Moment hierarchy for the spin-1/2 XY model on the line graph of the CdSO₄ net, J = (1, 1, 1)

Spins 1/2 with Pauli matrices X, Y, Z sit on the infinite line graph of the CdSO₄ net (a site on each of its bonds, with two sites joined if those bonds meet). Its 3D cell has four sites (A1, A2, B1, B2), and B1(−1,0,0) is B1 shifted by (−1,0,0) cells. Each cell's twelve bonds form three symmetry classes:
class 1, J₁ = 1: A1–B1, A1–B1(−1,0,0), A1–B2(0,0,−1), A1–B2(−1,0,−1), A2–B1, A2–B1(0,1,0), A2–B2, A2–B2(0,1,0) (making a connected net)
class 2, J₂ = 1: A1–A1(1,0,0), A2–A2(0,1,0) (making chains)
class 3, J₃ = 1: B1–B2, B1–B2(0,0,−1) (making chains)
H = Σ J (XᵢXⱼ + YᵢYⱼ) counts each bond once. Bound the ground-state energy per site, e.

Bounds and proved ranges are rounded outwards (lower ends down, upper ends up). Gaps and percentages come from the printed numbers.

Let t₁, t₂, t₃ be the means of ⟨XX + YY⟩ over each class. Then e = 2t₁ + 0.5 t₂ + 0.5 t₃. Averaged over spin rotations about z, a bond has ⟨XX⟩ = ⟨YY⟩ = t/2. Squares give a first bound. Products are symmetrized, so that anticommuting strings cancel, and a string outside H is bounded by ±1.
Call A1 site 0 and B1, B1(−1,0,0), B2(0,0,−1), B2(−1,0,−1), A1(1,0,0), A1(−1,0,0) sites 1 to 6, with T₁ = X₀X₁+X₀X₂+X₀X₃+X₀X₄+Y₀Y₁+Y₀Y₂+Y₀Y₃+Y₀Y₄ and T₂ = X₀X₅+X₀X₆+Y₀Y₅+Y₀Y₆. For V = 6.8 + T₁ + T₂,
  0 ≤ V² = 46.24 + 13.6 T₁ + 13.6 T₂ + T₁² + 2T₁T₂ + T₂².
On average T₁ = 4t₁, T₂ = 2t₂, T₁² ≤ 32 + 4t₃, T₁T₂ ≤ 8 + 4t₁ and T₂² ≤ 12, so 62.4 t₁ + 27.2 t₂ + 4t₃ ≥ −106.24.
Call B1 site 0 and A1, A2, A1(1,0,0), A2(0,−1,0), B2, B2(0,0,−1) sites 1 to 6, with T₁ = X₀X₁+X₀X₂+X₀X₃+X₀X₄+Y₀Y₁+Y₀Y₂+Y₀Y₃+Y₀Y₄ and T₂ = X₀X₅+X₀X₆+Y₀Y₅+Y₀Y₆. For V = 6.8 + T₁ + T₂,
  0 ≤ V² = 46.24 + 13.6 T₁ + 13.6 T₂ + T₁² + 2T₁T₂ + T₂².
On average T₁ = 4t₁, T₂ = 2t₃, T₁² ≤ 32 + 4t₂, T₁T₂ ≤ 8 + 4t₁ and T₂² ≤ 12, so 62.4 t₁ + 4t₂ + 27.2 t₃ ≥ −106.24.
Multiplying by 0.01603 and 0.01603 and adding gives e ≥ −3.40606 + R, with the remainder R = −0.00055 t₁ − 0.00014 t₂ − 0.00014 t₃ (rounded away from zero). Since t₁ ≤ 2, t₂ ≤ 2 and t₃ ≤ 2, R ≥ −0.00166. So e ≥ −3.4078.

Any state bounds e from above. These repeat a unit along the given cell vectors, perhaps with commuting or disjoint gates on top, so that interval arithmetic can evaluate them on the infinite lattice.
optimized unit | repeated by | e ≤
four unentangled spins | (1,0,0) (0,1,0) (0,0,1) | −1 + 10⁻⁶
four spins with 12 commuting gates exp(−iθSᶻSᶻ), one a bond, in local axes | (1,0,0) (0,1,0) (0,0,1) | −1.3001
one 16-site cluster | (2,0,0) (1,0,−1) (0,2,0) | −1.2348
one 16-site cluster joined by three 4-site gates | (1,1,0) (1,−1,1) (1,−1,−1) | −1.3365

The matrix ⟨P†Q⟩ over any list of operators is positive semidefinite in every state. A ground state averaged over symmetries keeps its energy, so entries can be equated under translations and 16 point operations, and many vanish or coincide by spin symmetries and time reversal. Optimizing over the remaining entries, or moments, is a semidefinite program, whose dual certificate is verified in interval arithmetic. Lists are centred on A1 and B1, with 1 included, and reach is the sum of an operator's sites' distances from the centre, in bonds. For example, with A1, B1, A1(1,0,0), B1(−1,0,0) as sites 0 to 3, the matrix's real part includes
P \ Q | X₀ | X₁ | X₂ | iZ₀Y₂ | iZ₀Y₃
X₀ | 1 | (1/2)t₁ | (1/2)t₂ | (1/2)t₂ | (1/2)t₁
X₁ | (1/2)t₁ | 1 | (1/2)t₁ | 0 | 0
X₂ | (1/2)t₂ | (1/2)t₁ | 1 | −⟨Z₀Z₂⟩ | 0
iZ₀Y₂ | (1/2)t₂ | 0 | −⟨Z₀Z₂⟩ | 1 | ⟨Y₂Y₃⟩
iZ₀Y₃ | (1/2)t₁ | 0 | 0 | ⟨Y₂Y₃⟩ | 1

rung | operators added (how many at each centre) | moments | e ≥ | relative gap to −1.3365 | uncertified t₁, t₂, t₃ | seconds
1 | X, Y, Z to reach 1 (21+21); H's own bond strings to reach 1 (12+12) | 20 | −1.6458 | 23% | −0.55, −0.55, −0.55 | <0.1
2 | X, Y, Z to reach 2 (75+75); H's own bond strings to reach 3 (60+60) | 283 | −1.6458 | 23% | −0.55, −0.55, −0.55 | 0.1
3 | other Pauli strings on bonds to reach 2 (84+84) | 449 | −1.6148 | 21% | −0.54, −0.54, −0.54 | 0.2
4 | products of spins two steps apart to reach 2 (243+243) | 1394 | −1.6127 | 21% | −0.54, −0.54, −0.54 | 1
5 | three-spin products to reach 2 (405+405) | 1394 | −1.5815 | 18% | −0.53, −0.53, −0.53 | 3
6 | H's own bond strings to reach 4 (96+96); other Pauli strings on bonds to reach 4 (336+336) | 4185 | −1.5690 | 17% | −0.52, −0.52, −0.52 | 25
Three-spin products live on connected triples.

Starting from rung 5's −1.5815, each group of operators is either dropped or extended by one shell, and the extensions' gains were used to choose rung 6:
operators | e ≥ if dropped | next reach (how many) | moments | e ≥ if extended
X, Y, Z | −1.5815 | not run | – | –
H's own bond strings | −1.5839 | 4 (96+96) | 1904 | −1.5804
other Pauli strings on bonds | −1.5840 | 3 (210+210) | 2299 | −1.5715
products of spins two steps apart | −1.5849 | not run | – | –
three-spin products | −1.6127 | not run | – | –
Dropping three-spin products costs most, 0.0312 or 13% of that rung's gap. Of the extensions that were run, that of other Pauli strings on bonds gains most, 0.01 or 4.1% of that rung's gap. Adding other Pauli strings on bonds gained 0.031 at first, but only 0.0025 of that is lost by dropping them now.

Rung 6 raises the −3.4078 worked out above to −1.5690, with a separate certificate that isn't printed. So −1.5690 ≤ e ≤ −1.3365, which is 0.3365 to 0.5690 below the unentangled state's −1. Diagonalizing 16 sites with periods (1,1,0) (1,−1,1) (1,−1,−1) gives an uncertified −1.5364. Minimizing and maximizing a mean under rung 5 and e ≤ −1.3365 bounds it too.
symmetry-averaged mean | rung 6, uncertified | best trial state | proved range
t₁ | −0.523 | −0.585 | −1.118 to 0.013
t₂ | −0.523 | −0.166 | −1.363 to 0.955
t₃ | −0.523 | −0.167 | −1.363 to 0.956
XX on A1–A2 (2 steps) | 0.070 | not run | −0.204 to 0.494
XX on A1–B2 (2 steps) | 0.070 | not run | −0.488 to 0.423
XX on A1–B1(0,1,0) (3 steps) | −0.026 | not run | −0.571 to 0.471
XX on A1–A2(1,0,0) (3 steps) | −0.023 | not run | not run
XX on A1–A1(0,1,0) (4 steps) | 0.032 | not run | not run

At other values of J₂, rung 5 and a state with commuting gates, its repeating unit and angles chosen afresh for each row, give these bounds, beside the rung's uncertified means:
J₂ | e ≥ | e ≤ | relative gap | t₁ | t₂ | t₃ | XX on A1–A2
0.25 | −1.7238 | −1.6098 | 7.1% | −1.05 | 0.74 | 0.57 | 0.37
0.5 | −1.6419 | −1.4994 | 9.5% | −0.99 | 0.56 | 0.40 | 0.32
0.75 | −1.5836 | −1.3959 | 13% | −0.92 | 0.35 | 0.26 | 0.25
1.25 | −1.6961 | −1.4327 | 18% | −0.23 | −1.11 | −1.10 | 0.02
1.5 | −1.8414 | −1.5720 | 17% | −0.17 | −1.20 | −1.20 | 0.01
2 | −2.1526 | −1.8595 | 16% | −0.12 | −1.27 | −1.27 | 0.01